Free energy of the Ising antiferromagnet in a field on the dual martini lattice

The infinite dual martini lattice has sites A and B in each cell (x,y). The bonds are A–A(1,0), A–A(0,1), A–A(1,−1), A–B, A–B(−1,0), A–B(0,−1) and their translates, where a bare letter means cell 0. Each site has a spin + or −, and δᵢⱼ is 1 for equal spins and 0 otherwise, while uᵢ is 1 for + and 0 for −. The Boltzmann weight has a factor (2/3)^δᵢⱼ for each bond and 2^uᵢ for each site. Up to a shift of the energy's zero, that is H = −ΣJσᵢσⱼ − hΣσᵢ with βJ = −0.203 and βh = 0.347. Z sums these weights on a box of N sites with free boundaries. Bound p = lim (ln Z)/N, which is −βf per site.

Bounds are rounded outwards (lower ones down, upper ones up). Gaps and percentages come from the printed numbers.

Give the states +, − independent probabilities (6/11, 5/11) on A; (7/11, 4/11) on B. By Gibbs–Bogoliubov, p is at least any state's entropy plus its mean log weight, here 0.6722 + 1.5248 ln(2/3) + (13/22) ln 2, so p ≥ 0.4635.

Order the sites by y, then x, then letter, and write the weight as a product of one factor W per site, which depends on that site and on a few earlier ones, its shield. Summing over the last site turns its W into a number R(shield), and so on backwards, so each site multiplies Z by between min R and max R. Moving a positive factor from some sites in one W to their translates in another leaves p unchanged, and can make R more even. Each site is numbered 0, and its shield 1, 2, … is the first k of its list, but always includes those before the semicolon, with which it interacts.
A: B(−1,0), A(−1,0), A(1,−1), B(0,−1), A(0,−1); A(2,−1), B(1,−1), A(3,−1), B(2,−1), A(−2,0)
B: A; A(2,−1), A(1,−1), B(1,−1), A(3,−1), A(−1,0), B(2,−1), B(−1,0), A(4,−1), B(3,−1)

With nothing moved, only the sites that interact with site 0 matter.
A: W = (2/3)^(δ₀₁ + δ₀₂ + δ₀₃ + δ₀₄ + δ₀₅) · 2^u₀. The 32 sums run from R(+++−−) = 16/27 + 4/9 = 28/27 to R(−−−−−) = 2 + 32/243 = 518/243.
B: W = (2/3)^δ₀₁ · 2^u₀, so R(+) = 4/3 + 1 = 7/3, R(−) = 2 + 2/3 = 8/3.
Hence 28/27 × 7/3 ≤ e^(2p) ≤ 518/243 × 8/3, and 0.441 ≤ p ≤ 0.869.

At k = 1, move factors from 2,5 of A to 0,3 of A; 3,4 of A to 0,1 of A; 3,5 of A to 0,2 of A; 2 of A to 0 of A; 4 of A to 0 of B and 1 of B to 0 of A.
A: W = (2/3)^(δ₀₁ + δ₀₂ + δ₀₃ + δ₀₄ + δ₀₅) · 2^u₀ · (11/10)^(δ₀₃ − δ₂₅) · (9/8)^(−2u₀ + u₂ + u₄ + δ₀₁ − δ₃₄) · (12/11)^(δ₀₂ − δ₃₅). The 32 sums run from R(++−−+) = 0.5224 + 0.4444 = 0.9668 to R(−++−−) = 0.948 + 0.375 = 1.323.
B: W = (2/3)^δ₀₁ · 2^u₀ · (8/9)^(u₀ − u₁), so R(+) = 4/3 + 9/8 = 59/24, R(−) = 16/9 + 2/3 = 22/9.
Hence, rounding outwards, 0.9668 × 22/9 ≤ e^(2p) ≤ 1.324 × 59/24, and 0.430 ≤ p ≤ 0.591.

Next, arbitrary moved factors are optimized for each side separately, the lower one by a local search. The upper bound is then the Markov entropy decomposition, which replaces the entropy per site by that of a site given its shield. Gaps are relative to Δ = p − 0.4315, the gain over uniformly random states, which is 0.0762 at the midpoint of the best bounds.
k | shield states | p ≥ | p ≤ | gap/Δ | time
1 | 34 | 0.480 | 0.528 | 63% | 0.2 s
2 | 36 | 0.480 | 0.528 | 63% | 0.2 s
3 | 40 | 0.488 | 0.527 | 51% | 0.2 s
4 | 48 | 0.495 | 0.520 | 33% | 0.2 s
6 | 128 | 0.497 | 0.520 | 30% | 0.2 s
8 | 512 | 0.5046 | 0.5110 | 8.4% | 0.5 s
10 | 2,048 | 0.5057 | 0.5096 | 5.1% | 9 s

Adding B(1,−1) for B at k = 4 divides the gap by 1.6, while adding A(2,−1) for B at k = 2 doesn't change it to the digits shown. The Bethe approximation, 0.5219, lies 16% of Δ above the best upper bound. At k = 8, the upper bound is 0.869 with nothing moved, 0.6774 with one-site factors, 0.5124 with pairs, 0.5117 with triples and 0.5110 with four-site factors, as with all factors.

The local distribution that attains the k = 10 upper bound has, uncertified, ⟨δᵢⱼ⟩ = 0.439 and ⟨uᵢ⟩ = 0.586, against 0.508 and 0.591 in the product state. With the weight 2^(uᵢ) changed to w^(uᵢ), w = 5/3 gives p ≤ 0.4048 and w = 12/5 gives p ≤ 0.6183. As p is convex in ln w, with slope ⟨uᵢ⟩, chords to p ≥ 0.5057 prove 0.553 ≤ ⟨uᵢ⟩ ≤ 0.618, averaged over sites.